A Delsarte–Yudin test of an eigenspace embedding of the dual polar graph of O⁺(6, 2) as a ground state of 1/r² on S¹³

N = 30 classical particles lie on the unit sphere in ℝ¹⁴, and r is the chord between two. The energy E sums 1/r² over all 435 pairs, and E₀ is its minimum. The candidate is the vertices of the dual polar graph of O⁺(6, 2), which is distance-regular with intersection array {7, 6, 4; 1, 3, 7}, projected on the eigenspace −2 of its adjacency matrix and normalized.

Bounds are rounded outwards (lower ones down, upper ones up). Unlike other decimals, differences from a bound (also as percentages) use its printed value.

A vertex has 7, 14, 8 others at graph distances 1, 2, 3. The eigenvalue equation for the inner products t_i at distance i reads 7t₁ = −2, 1 + 6t₂ = −2t₁, 3t₁ + 4t₃ = −2t₂, so they are −2/7, −1/14, 1/4. Their squares sum to 15/7 over all vertices, which confirms the dimension 30/(15/7) = 14.

With t = x·y = 1 − r²/2, a pair has f(t) = 1/(2 − 2t). The zonal polynomials of S¹³ are P₁ = t, P₂ = (14t² − 1)/13, P₃ = (16t³ − 3t)/13, P₄ = (96t⁴ − 32t² + 1)/65, P₅ = (24t⁵ − 12t³ + t)/13, … Decimals are calculated from unrounded values, and then rounded.
t | partners n | f | P₂ | P₃ | P₄ | P₅
−2/7 | 7 | 7/18 | 1/91 | 166/4459 | −467/31213 | −866/218491
−1/14 | 14 | 7/15 | −1/14 | 11/686 | 31/2401 | −347/67228
1/4 | 8 | 2/3 | −1/104 | −1/26 | −1/104 | 11/1664
So E/N = ½ Σ n f = 1313/180. The candidate's structure factors S_k = 1 + Σ n P_k are S₁ = 0, S₂ = 0, S₃ = 750/637, S₄ = 4455/4459, S₅ = 475875/499408, so it's a 2-design. Any configuration's S_k are sums of squares, and for h = Σ c_k P_k,
2E/N = 30c₀ − h(1) + Σ n (f − h) + Σ_(k≥1) c_k S_k.
A bound needs h ≤ f and c₁, c₂, … ≥ 0.

Interpolating f at its own −2/7, −2/7, −1/14, −1/14, 1/4, 1/4 gives Newton coefficients 7/18, 49/162, 343/1215, 4802/18225, 19208/54675, 76832/164025, and h = 29698/54675 + 0.61961 P₁ + (314158/492075) P₂ + (52871/87480) P₃ + (75803/196830) P₄ + (124852/492075) P₅. It proves E₀/N ≥ 6.625, and misses the candidate by (c₃S₃ + c₄S₄ + c₅S₅)/2 ≈ 0.669.

In an ideal 3-design, the 29 partners would have Σt = −1, Σt² = 8/7, Σt³ = −1. Gauss quadrature puts them at the roots of 105t² + 91t − 1, that is at −0.8775, 0.0109, with weights 1.48, 27.52. Let h touch f nearby. The divided differences of f at −4/5, −4/5, 0, 0 are
order 0: 5/18, 5/18, 1/2, 1/2
order 1: 25/162, 5/18, 1/2
order 2: 25/162, 5/18
order 3: 25/162
Newton's products expand as
t + 4/5 = 4/5 + P₁
(t + 4/5)² = 249/350 + (8/5) P₁ + (13/14) P₂
(t + 4/5)²t = 4/35 + (331/400) P₁ + (52/35) P₂ + (13/16) P₃
So h = 1199/2268 + (457/864) P₁ + (845/2268) P₂ + (325/2592) P₃. The slack f − h = (25/162)(t + 4/5)²t²/(1 − t) is nonnegative on [−1, 1). Hence E₀/N ≥ (30c₀ − h(1))/2 = (30 × 1199/2268 − 14/9)/2, and
7.152 ≤ E₀/N ≤ 7.295.

These bounds differ by 0.143, which is 23% of the 0.615 saved over random positions. Of the slack, 6.4% comes from t = −2/7, 1.9% from t = −1/14, 39.8% from t = 1/4 and 51.9% from S₃. The candidate is not a ground state: numerical descent reaches a verified E/N ≤ 7.161, which is below the candidate's E/N by 0.133, or 93% of the gap. So 7.152 ≤ E₀/N ≤ 7.161.

Lower degrees give 7.00 (degree 1, contacts at −0.034) and 7.14 (degree 2, contacts at −1, 0.005).